How much charge puts LiHe⁴⁺'s 5gγ level at −0.32?

An electron in ℝ³ has H = −½Δ − λ(3/r_A + 2/r_B) in atomic units, with A and B fixed 2.5 apart. 5gγ is the lowest level with axial angular momentum 4. We enclose the coupling λ at which its energy is −0.32.

Bounds are rounded outwards (lower ones down, upper ones up), and the denominator ⟨P·WP⟩ is rounded down. Gaps come from the printed bounds.

Put ξ = (r_A+r_B)/2.5, η = (r_B−r_A)/2.5 and ψ = (x+iy)⁴e^(−ξ)P(ξ,η), with AB along z. Times 2r_Ar_B, the equation becomes LP = λWP, with W = 12.5ξ + 2.5η ≥ 10 and
LP = −(ξ²−1)(P_ξξ − 2P_ξ) − 10ξ(P_ξ − P) − (1−η²)(P_ηη − P) + 10ηP_η.
L is symmetric for the weight [(ξ²−1)(1−η²)]⁴e^(−2ξ), under which ξ and η are independent, with ⟨ξ⟩ = 5627/1182, ⟨ξ²⟩ = 29317/1182, ⟨η²⟩ = 1/11, ⟨η⁴⟩ = 3/143, ⟨η⁶⟩ = 1/143 and ⟨η⁸⟩ = 7/2431.

λ is the lowest eigenvalue of this problem, and Temple's bound needs a floor ρ under the second. The values of 1/λ are the eigenvalues of the attraction relative to −½Δ + 0.32. For one charge Z they are (5/4)Z times 1/5 (once), 1/6, 1/7, …, from hydrogen's levels at m = 4. By Weyl's inequality, the sum's second is at most A's second plus B's first. So 1/λ₂ ≤ (15/4)(1/6) + (5/2)(1/5), and ρ = 8/9 will do. Adding the two top ones already gives λ ≥ 4/5.

L acts as
L(1) = 1 + 10ξ − η²,
L(η) = 11η + 10ξη − η³,
L(η²) = −2 + 23η² + 10ξη² − η⁴,
so P = 14 + 3η + η² has LP = 12 + 140ξ + 33η + 30ξη + 9η² + 10ξη² − 3η³ − η⁴ and WP = 175ξ + 35η + 37.5ξη + 7.5η² + 12.5ξη² + 2.5η³.
Then ⟨P·LP⟩/⟨P·WP⟩ ≈ 9681.099/11884.22, the mean, is between 0.81461 and 0.81462, so λ ≤ 0.81462. The residual f = LP − 0.81WP is
12 − 1.75ξ + 4.65η − 0.375ξη + 2.925η² − 0.125ξη² − 5.025η³ − η⁴.
Averaged over η, f² is about 151.2 − 43.38ξ + 3.115ξ², and its exact coefficients give ⟨f²⟩ ≤ 22.0. The variance is at most ⟨f²/W⟩/⟨P·WP⟩, and W ≥ 10 puts that under 22.0/(10×11884.22) ≤ 0.000186. Temple's bound, mean − variance/(ρ − mean), is λ ≥ 0.81461 − 0.000186/(8/9 − 0.81462) ≥ 0.8121.

Goerisch's device recovers what W ≥ 10 wastes: for any polynomial w, ⟨f²/W⟩ ≤ 2⟨fw⟩ − ⟨Ww²⟩ + ⟨(f−Ww)²⟩/10. From 2.20 at w = 0, the best w of degrees (0,1) in ξ and η gives 1.55 (λ ≥ 0.81285), (1,2) gives 0.667 (λ ≥ 0.81385), (1,4) gives 0.662 (λ ≥ 0.81385), (2,6) gives 0.540 (λ ≥ 0.81399) and (4,8) gives 0.512 (λ ≥ 0.81402).

At w = 0, dropping any term but the 14 from 14 + 3η + η² leaves [0.801, 0.816] without 3η and [0.8115, 0.8147] without η².

Lehmann's method maximizes Temple's bound over all P of given degrees in ξ and η, still with ρ = 8/9. The small w has the same degrees as P, and the large w, which the gap refers to, one more in ξ and two more in η. Each row raises whichever degree turns out to help more.
degrees | λ ≥ (small w) | λ ≥ (large w) | λ ≤ | gap/λ | time
(0,0) | 0.8047 | 0.8130 | 0.8153 | 0.28% | 1 ms
(0,1) | 0.81262 | 0.81406 | 0.81464 | 0.071% | 2 ms
(1,1) | 0.81384 | 0.81436 | 0.81453 | 0.021% | 5 ms
(1,2) | 0.814339 | 0.814446 | 0.814510 | 0.0079% | 7 ms
(2,2) | 0.814468 | 0.814489 | 0.814504 | 0.0018% | 20 ms
(3,2) | 0.8144905 | 0.8144984 | 0.8145024 | 0.00049% | 20 ms
(4,2) | 0.8144951 | 0.8145004 | 0.8145023 | 0.00023% | 50 ms
(4,3) | 0.81450040 | 0.81450129 | 0.81450209 | 9.8×10⁻⁵% | 80 ms
(5,3) | 0.81450154 | 0.81450182 | 0.81450207 | 3.1×10⁻⁵% | 0.1 s

By scaling, charges 3 and 2 at the distance 2.5λ have the energy (−0.32)/λ². By the virial theorem, distance times energy falls as they part, so LiHe⁴⁺ at 2.5 has 5gγ below (−0.32)/0.814503 ≤ −0.3928.